A donor in a parabolic wire

The confinement has ω_x = 0.1 and ω_y = 0.25. In effective atomic units and without spin, H = ½p² + 0.005x² + 0.03125y² − 1/r. Enclose E, the lowest level with even parity under x → −x, even parity under y → −y and even parity under z → −z, in the 3D continuum.

Bounds, including intermediate ones, are rounded outwards (lower ones down, upper ones up), and each ε up to which W ≥ 0 is proved is rounded down. Gaps and percentages come from the printed numbers.

Expanded, H = H₀ − 1/r with H₀ = ½p² + 0.005x² + 0.03125y². Its normal modes have Ω = 0.1 along x; Ω = 0.25 along y, and motion along z is free. So its spectrum in the sector starts at E₀ = 0.175.

Dropping the harmonic terms leaves the Coulomb level n = 1, so E ≥ −1/2. Giving 0.485p² to the attraction puts its level n = 1 at −0.5/0.97. Then H₀ − 0.485p² starts at 0.175·√0.03 ≥ 0.0303. Together, E ≥ −0.4852. From above, the trial function e^(−λr) with nℓ, abs(m) = 1s, 0 has ⟨H⟩ = 0.5λ² − λ + 0.03625/λ², and λ = 1.1 gives E ≤ −0.4650.

To prove E ≥ ε, show that H − ε has no negative eigenvalue. For a share t of the kinetic energy, write H − ε = [t(p² + λ²)/2 − 1/r] + W. The bracket is diagonal in the Sturmians, which are Coulomb functions with the common exponent λ and ⟨1/r⟩ = 1. Its entries are tλn − 1, with n = radial nodes + ℓ + 1, so only the first few are negative. If W ≥ 0, then W ≥ WP(PWP)⁻¹PW for any projector P (Aronszajn), and with P on a few Sturmians that leaves a finite matrix. For one function φ, with w = ⟨s, Wφ⟩ on each Sturmian s, the determinant changes sign, so that one negative eigenvalue is lifted, if ⟨φ, Wφ⟩ + Σw²/(tλn − 1) < 0. Sturmians left out of a table have w = 0.

Take t = 0.876, λ = 1.1 and ε = −0.469. Then H₀ − 0.438p² starts at 0.175·√0.124 ≥ 0.061623. That is at least ε + tλ²/2 = 0.06098, so W ≥ 0. For the single Sturmian φ with nℓ, abs(m) = 1s, 0,
  Wφ = [0.1364/r − 0.136 + 0.005x² + 0.03125y²]φ.
The table has each operator's element between s and φ at λ = 1. By scaling, w is their sum with the weights −0.136/1.1 ≈ −0.123636, 0.005/1.1³ ≈ 0.00375657 and 0.03125/1.1³ ≈ 0.0234786, plus 0.1364 for s = φ.
s (nℓ, abs(m)) | overlap | x² | y² | w | tλn − 1 | w²/(tλn − 1)
1s, 0 | 1 | 1 | 1 | 0.039999 | −0.0364 | −0.043954
2s, 0 | −√2/2 | −3√2/2 | −3√2/2 | 0.029649 | 0.9272 | 9.4808e-4
3s, 0 | 0 | √3 | √3 | 0.047173 | 1.8908 | 0.0011769
3d, 2 | 0 | 3√2/2 | −3√2/2 | −0.041837 | 1.8908 | 9.2571e-4
3d, 0 | 0 | −√6/2 | −√6/2 | −0.033356 | 1.8908 | 5.8844e-4
4s, 0 | 0 | −1/2 | −1/2 | −0.013618 | 2.8544 | 6.50e-5
4d, 2 | 0 | −√3/2 | √3/2 | 0.017080 | 2.8544 | 1.02e-4
4d, 0 | 0 | 1/2 | 1/2 | 0.013618 | 2.8544 | 6.50e-5
The last column and ⟨φ, Wφ⟩ = 0.039999 add up to −8.4e-5 < 0. That lifts the bracket's only negative entry, so E ≥ −0.469.

Now P takes all Sturmians with n ≤ N. The upper bound is Rayleigh–Ritz's in the same shells, with its own λ, and both are checked in interval arithmetic.
N | functions | λ | t | lower | upper | gap/binding | seconds, given λ
1 | 1 | 1.1 | 0.876 | −0.46893 | −0.4650 | 0.0061 | 0.01
2 | 2 | 1 | 0.98 | −0.46869 | −0.4669 | 0.0028 | 0.01
3 | 5 | 1.1 | 0.876 | −0.468390 | −0.468281 | 1.7e-4 | 0.02
5 | 14 | 1.1 | 0.87 | −0.4683669 | −0.4683594 | 1.2e-5 | 0.01
7 | 30 | 1.5 | 0.52 | −0.46836287 | −0.46836244 | 6.7e-7 | 0.02
The binding energy obeys 0.64336244 ≤ E₀ − E ≤ 0.64336287, and relative gaps use its lower end. The earlier lower bounds fall short of the best upper one by 4.9% (free atom), 2.6% (shared kinetic energy) and 0.099% (one-function projection).

Perturbation theory from −1/2 adds 0.03625 at first order, and −0.004709 (ℓ = 0) and −0.002818 (ℓ = 2) at second order. Its total, −0.47128, is below the best lower bound by 0.45% of the binding energy.

At N = 5 and λ = 1.1, a small t leaves more Sturmians with tλn < 1, and a large t makes W ≥ 0 fail sooner:
t | 1/(tλ) | W ≥ 0 is proved up to ε = | lower
0.09 | 10.1 | 0.1124 | none found
0.2 | 4.55 | 0.0355 | −0.46850
0.5 | 1.82 | −0.1788 | −0.468379
0.87 | 1.04 | −0.4633 | −0.4683669
0.93 | 0.978 | −0.5164 | −0.5164

The best Ritz function's moments (uncertified), with the first trial's in brackets, are ⟨1/r⟩ ≈ 1.05 (1.10), ⟨x²⟩ ≈ 0.884 (0.826), ⟨y²⟩ ≈ 0.771 (0.826) and ⟨z²⟩ ≈ 0.916 (0.826). The weights of ℓ = 0, 2 and 4 are 0.9984, 0.0015 and 1.1e-5.

Varying a factor on the confining frequencies:
factor | E₀ | binding at least | at most
0.3 | 0.0525 | 0.54929 | 0.54930
0.7 | 0.1225 | 0.60608 | 0.60609
1 | 0.175 | 0.64336 | 0.64337
1.4 | 0.245 | 0.68771 | 0.68776

The sector's lowest level of H + gy² is concave in g, and its slope is the mean ⟨y²⟩. So the chords between lower bounds at ±g and E ≤ −0.46836244 enclose that mean.
g | lower at g | lower at −g | mean ≥ | ≤
0.002 | −0.46682900 | −0.46991298 | 0.7667 | 0.7753
0.0001 | −0.46828579 | −0.46843998 | 0.7665 | 0.7754
0.00002 | −0.46834745 | −0.46837829 | 0.749 | 0.793